Free energy of the repulsive lattice gas on the square lattice

The infinite square lattice has a site at each integer (x,y). Bonds join sites that differ by (1,0) or (0,1). Each site holds n = 0 or 1 particles. The Boltzmann weight has a factor (1/8)^(nᵢnⱼ) for each bond and 2^nᵢ for each site. Bound κ = lim Z^(1/N), where Z sums these weights on a rectangle of N sites with free boundaries. The free energy per site is −kT ln κ.

Bounds are rounded outwards (lower ones down, upper ones up), and the gaps between them come from the printed numbers.

Let λₙ and μₙ be the growth factors of Z per row on an open strip and on a cylinder, with rows of n sites. Building Z column by column instead uses a matrix S that is symmetric, because the weights are mirror symmetric. Rayleigh's principle for S, with half of a strip as trial vector, gives κ^(n−m) ≥ λₙ/λₘ for odd m < n, and tr Sⁿ gives κⁿ ≤ μₙ for even n (Calkin–Wilf).

Each growth factor is the top eigenvalue of a transfer matrix T. Rows equivalent under spatial symmetry form one class. Entry (i, j) sums the weights of all rows of class j that can follow one of class i.

Strip of 1, on 0, 1: 4T = [4 8; 4 1], so λ₁ = (5 + √137)/8 ≈ 2.0881.
Strip of 2, on 00, 01, 11: 128T = [128 512 64; 128 288 8; 128 64 1] maps (23, 15, 8) to (11136, 7328, 3912), so 11136/23 ≤ 128λ₂ ≤ 3912/8. Numerically, λ₂ ≈ 3.8045.
Cylinder of 2, joined both ways round, on 00, 01, 11: 1024T = [1024 4096 64; 1024 2304 8; 1024 512 1] maps (25, 17, 9) to (95808, 64840, 34313), so 34313/9 ≤ 1024μ₂ ≤ 95808/25. Numerically, μ₂ ≈ 3.7310.
Strip of 3, on 000, 001, 010, 011, 101, 111: 4096T = [4096 16384 8192 4096 16384 512; 4096 9216 8192 2304 2048 64; 4096 16384 1024 512 16384 64; 4096 9216 1024 288 2048 8; 4096 2048 8192 512 256 8; 4096 2048 1024 64 256 1] maps (56, 34, 42, 22, 23, 12) to (1603584, 985344, 1218304, 639264, 660320, 349324), so 1603584/56 ≤ 4096λ₃ ≤ 349324/12. Numerically, λ₃ ≈ 7.0488.
Cylinder of 3, on 000, 001, 011, 111: 32768T = [32768 196608 49152 512; 32768 139264 20480 64; 32768 81920 4352 8; 32768 24576 768 1] maps (4, 3, 2, 1) to (819712, 589888, 385544, 206337), so 385544/2 ≤ 32768μ₃ ≤ 206337. Numerically, μ₃ ≈ 6.0466.

Each eigenvalue lies between a Rayleigh quotient and the largest ratio (Tv)ᵢ/vᵢ of a positive vector (Collatz–Wielandt), and what follows uses those enclosures unrounded, or the exact values. The table skips some odd n, takes the best m, and gives the least gap so far in ln κ over the estimated entropy, Δ ≈ 0.476 per site.
n | m | κ ≥ | κ ≤ | gap/Δ | time
2 | 1 | 1.8219 | 1.9316 | 12% | <0.01 s
3 | 1 | 1.8373 | – | 11% | <0.01 s
4 | 3 | 1.8487 | 1.8578 | 1.0% | <0.01 s
5 | 3 | 1.8489 | – | 1.0% | <0.01 s
6 | 5 | 1.8491 | 1.8507 | 0.18% | <0.01 s
8 | 7 | 1.84919 | 1.84950 | 0.035% | <0.01 s
10 | 9 | 1.849193 | 1.849264 | 0.0081% | 0.01 s
12 | 11 | 1.849193 | 1.849211 | 0.0020% | 0.05 s
14 | 13 | 1.8491937 | 1.8491982 | 0.00051% | 0.2 s
16 | 15 | 1.8491937 | 1.8491950 | 0.00015% | 0.8 s

Parity matters here: λ₃/λ₂ = 1.8528 exceeds κ and μ₃^(1/3) = 1.822 is below κ.

Altogether 0.61474970 ≤ ln κ ≤ 0.61475041. With all weights raised to the powers 1 ∓ 0.002, μ₁₆ gives κ ≤ 1.8486831 and κ ≤ 1.8497082. As ln κ is convex in that power, chords to κ ≥ 1.8491937 bound its slope, the mean log weight per site: 0.1380 ≤ ⟨ln w⟩ ≤ 0.1391. So the entropy has 0.4756 ≤ ln κ − ⟨ln w⟩ ≤ 0.4768.